An exotic atom with one p̄, two π⁻ and two μ⁻ around a charge 5

One p̄, two π⁻ and two μ⁻, with masses rounded to 9, 4/3 and 1, move in the continuum around a fixed point charge, with Coulomb forces alone: H = Σ (pᵢ²/(2mᵢ) − 5/rᵢ) + Σ 1/rᵢⱼ. The π⁻ are bosons. The μ⁻ are spin-½ fermions. Bound the lowest energy E.

Final and intermediate bounds are rounded outwards (lower ones down, upper ones up). Gaps come from the printed bounds.

1. No repulsion. The 1s orbitals have exponents 45, 20/3 and 5 and energies −225/2, −50/3 and −25/2, so E ≥ −225/2 − 2·(50/3) − 2·(25/2) = −1025/6 ≥ −170.84.

2. Pair projections. By Cauchy–Schwarz, 1/rᵢⱼ is at least 1/⟨rᵢⱼ⟩ times the projector on both being in 1s. For 1s exponents a and b, ⟨r⟩ = 3/(2a) + 3/(2b) − (3a² + 7ab + 3b²)/(2(a + b)³). With lengths in units of 1/5:
p̄π⁻: ⟨r⟩ = 3/18 + 3/(8/3) − (3·9² + 7·9·(4/3) + 3·(4/3)²)/(2·(31/3)³) ≤ 1.142, and 5/1.142 ≥ 4.378
p̄μ⁻: ⟨r⟩ = 3/18 + 3/2 − (3·9² + 7·9 + 3·1²)/(2·10³) ≤ 1.513, and 5/1.513 ≥ 3.304
π⁻π⁻: ⟨r⟩ = 35/(16·(4/3)) ≤ 1.641, and 5/1.641 ≥ 3.046
π⁻μ⁻: ⟨r⟩ = 3/(8/3) + 3/2 − (3·(4/3)² + 7·(4/3) + 3·1²)/(2·(7/3)³) ≤ 1.930, and 5/1.930 ≥ 2.590
μ⁻μ⁻: ⟨r⟩ = 35/16 ≤ 2.188, and 5/2.188 ≥ 2.285
Leaving 1s costs at least 84.37 for p̄, 12.5 for π⁻ and 9.37 for μ⁻. The projectors commute, so it's enough to list the extra energy by how many of each species stay in 1s:
(1, 2, 2): 2·4.378 + 2·3.304 + 3.046 + 4·2.590 + 2.285 = 31.055
(1, 2, 1): 9.37 + 2·4.378 + 3.304 + 3.046 + 2·2.590 = 29.656
(1, 2, 0): 2·9.37 + 2·4.378 + 3.046 = 30.542
(1, 1, 2): 12.5 + 4.378 + 2·3.304 + 2·2.590 + 2.285 = 30.951
(1, 1, 1): 12.5 + 9.37 + 4.378 + 3.304 + 2.590 = 32.142
(1, 0, 2): 2·12.5 + 2·3.304 + 2.285 = 33.893
(0, 2, 2): 84.37 + 3.046 + 4·2.590 + 2.285 = 100.061
In all other cases the excitations alone cost more than the first row. The least is at (1, 2, 1), so E ≥ −1025/6 + 29.656 ≥ −141.18.

3. A trial state. The orbital e^(−ar) has ⟨p²⟩ = a² and ⟨1/r⟩ = a, and repels e^(−br) by ab(a² + 3ab + b²)/(a + b)³. Use e^(−45r) for p̄, e^(−4.6r) for π⁻ and e^(−2.6r) for μ⁻, with opposite spins for the two μ⁻.
p̄: 45²/18 − 5·45 = −112.5
π⁻: 4.6²/(8/3) − 5·4.6 ≤ −15.06
μ⁻: 2.6²/2 − 5·2.6 = −9.62
p̄π⁻: ⟨1/r⟩ = 45·4.6·(45² + 3·45·4.6 + 4.6²)/49.6³ ≤ 4.525
p̄μ⁻: ⟨1/r⟩ = 45·2.6·(45² + 3·45·2.6 + 2.6²)/47.6³ ≤ 2.585
π⁻π⁻: ⟨1/r⟩ = 5·4.6/8 = 2.875
π⁻μ⁻: ⟨1/r⟩ = 4.6·2.6·(4.6² + 3·4.6·2.6 + 2.6²)/7.2³ ≤ 2.045
μ⁻μ⁻: ⟨1/r⟩ = 5·2.6/8 = 1.625
E ≤ −112.5 − 2·15.06 − 2·9.62 + 2·4.525 + 2·2.585 + 2.875 + 4·2.045 + 1.625 = −134.96.

Result: −141.18 ≤ E ≤ −134.96. The gap is 17.3% of the trial energy's rise above step 1, 35.88. The trial orbitals correspond to charges of about 5.00 for p̄, 3.45 for π⁻ and 2.60 for μ⁻. Step 2 is limited by the escape of one μ⁻ from 1s, which saves 1.399 against (1, 2, 2).

Second case. One p̄, two π⁻ and two μ⁻, with masses rounded to 9, 4/3 and 1, move in the continuum around a fixed point charge, with Coulomb forces alone: H = Σ (pᵢ²/(2mᵢ) − 12/rᵢ) + Σ 1/rᵢⱼ.

1. No repulsion. The 1s orbitals have exponents 108, 16 and 12 and energies −648, −96 and −72, so E ≥ −648 − 2·96 − 2·72 = −984.

2. Pair projections. With lengths in units of 1/12:
p̄π⁻: ⟨r⟩ = 3/18 + 3/(8/3) − (3·9² + 7·9·(4/3) + 3·(4/3)²)/(2·(31/3)³) ≤ 1.142, and 12/1.142 ≥ 10.50
p̄μ⁻: ⟨r⟩ = 3/18 + 3/2 − (3·9² + 7·9 + 3·1²)/(2·10³) ≤ 1.513, and 12/1.513 ≥ 7.93
π⁻π⁻: ⟨r⟩ = 35/(16·(4/3)) ≤ 1.641, and 12/1.641 ≥ 7.31
π⁻μ⁻: ⟨r⟩ = 3/(8/3) + 3/2 − (3·(4/3)² + 7·(4/3) + 3·1²)/(2·(7/3)³) ≤ 1.930, and 12/1.930 ≥ 6.21
μ⁻μ⁻: ⟨r⟩ = 35/16 ≤ 2.188, and 12/2.188 ≥ 5.48
Leaving 1s costs at least 486 for p̄, 72 for π⁻ and 54 for μ⁻.
(1, 2, 2): 2·10.50 + 2·7.93 + 7.31 + 4·6.21 + 5.48 = 74.49
(1, 2, 1): 54 + 2·10.50 + 7.93 + 7.31 + 2·6.21 = 102.66
(1, 1, 2): 72 + 10.50 + 2·7.93 + 2·6.21 + 5.48 = 116.26
(0, 2, 2): 486 + 7.31 + 4·6.21 + 5.48 = 523.63
In all other cases the excitations alone cost more than the first row. The least is at (1, 2, 2), so E ≥ −984 + 74.49 ≥ −909.6.

3. A trial state. Use e^(−108r) for p̄, e^(−14r) for π⁻ and e^(−10r) for μ⁻, with opposite spins for the two μ⁻.
p̄: 108²/18 − 12·108 = −648
π⁻: 14²/(8/3) − 12·14 = −94.5
μ⁻: 10²/2 − 12·10 = −70
p̄π⁻: ⟨1/r⟩ = 108·14·(108² + 3·108·14 + 14²)/122³ ≤ 13.66
p̄μ⁻: ⟨1/r⟩ = 108·10·(108² + 3·108·10 + 10²)/118³ ≤ 9.87
π⁻π⁻: ⟨1/r⟩ = 5·14/8 = 8.75
π⁻μ⁻: ⟨1/r⟩ = 14·10·(14² + 3·14·10 + 10²)/24³ ≤ 7.26
μ⁻μ⁻: ⟨1/r⟩ = 5·10/8 = 6.25
E ≤ −648 − 2·94.5 − 2·70 + 2·13.66 + 2·9.87 + 8.75 + 4·7.26 + 6.25 = −885.9.

Result: −909.6 ≤ E ≤ −885.9. The gap is 24.2% of the trial energy's rise above step 1, 98.1. The trial orbitals correspond to charges of about 12.0 for p̄, 10.5 for π⁻ and 10.0 for μ⁻.

Third case. One p̄, two π⁻ and two μ⁻, with masses rounded to 9, 4/3 and 1, move in the continuum around a fixed point charge, with Coulomb forces alone: H = Σ (pᵢ²/(2mᵢ) − 20/rᵢ) + Σ 1/rᵢⱼ.

1. No repulsion. The 1s orbitals have exponents 180, 80/3 and 20 and energies −1800, −800/3 and −200, so E ≥ −1800 − 2·(800/3) − 2·200 = −8200/3 ≥ −2733.4.

2. Pair projections. With lengths in units of 1/20:
p̄π⁻: ⟨r⟩ = 3/18 + 3/(8/3) − (3·9² + 7·9·(4/3) + 3·(4/3)²)/(2·(31/3)³) ≤ 1.142, and 20/1.142 ≥ 17.51
p̄μ⁻: ⟨r⟩ = 3/18 + 3/2 − (3·9² + 7·9 + 3·1²)/(2·10³) ≤ 1.513, and 20/1.513 ≥ 13.21
π⁻π⁻: ⟨r⟩ = 35/(16·(4/3)) ≤ 1.641, and 20/1.641 ≥ 12.18
π⁻μ⁻: ⟨r⟩ = 3/(8/3) + 3/2 − (3·(4/3)² + 7·(4/3) + 3·1²)/(2·(7/3)³) ≤ 1.930, and 20/1.930 ≥ 10.36
μ⁻μ⁻: ⟨r⟩ = 35/16 ≤ 2.188, and 20/2.188 ≥ 9.14
Leaving 1s costs at least 1350 for p̄, 200 for π⁻ and 150 for μ⁻.
(1, 2, 2): 2·17.51 + 2·13.21 + 12.18 + 4·10.36 + 9.14 = 124.2
(1, 2, 1): 150 + 2·17.51 + 13.21 + 12.18 + 2·10.36 = 231.13
(1, 1, 2): 200 + 17.51 + 2·13.21 + 2·10.36 + 9.14 = 273.79
(0, 2, 2): 1350 + 12.18 + 4·10.36 + 9.14 = 1412.76
In all other cases the excitations alone cost more than the first row. The least is at (1, 2, 2), so E ≥ −8200/3 + 124.2 = −39137/15 ≥ −2609.2.

3. A trial state. Use e^(−180r) for p̄, e^(−24r) for π⁻ and e^(−18r) for μ⁻, with opposite spins for the two μ⁻.
p̄: 180²/18 − 20·180 = −1800
π⁻: 24²/(8/3) − 20·24 = −264
μ⁻: 18²/2 − 20·18 = −198
p̄π⁻: ⟨1/r⟩ = 180·24·(180² + 3·180·24 + 24²)/204³ ≤ 23.38
p̄μ⁻: ⟨1/r⟩ = 180·18·(180² + 3·180·18 + 18²)/198³ ≤ 17.72
π⁻π⁻: ⟨1/r⟩ = 5·24/8 = 15
π⁻μ⁻: ⟨1/r⟩ = 24·18·(24² + 3·24·18 + 18²)/42³ ≤ 12.81
μ⁻μ⁻: ⟨1/r⟩ = 5·18/8 = 11.25
E ≤ −1800 − 2·264 − 2·198 + 2·23.38 + 2·17.72 + 15 + 4·12.81 + 11.25 ≤ −2564.3.

Result: −2609.2 ≤ E ≤ −2564.3. The gap is 26.6% of the trial energy's rise above step 1, 169.1. The trial orbitals correspond to charges of about 20.0 for p̄, 18.0 for π⁻ and 18.0 for μ⁻. Each particle outside 1s adds at least 106 in step 2, where (1, 2, 1) is the cheapest of all cases, so their mean number in the ground state is at most 44.9/106 ≤ 0.43.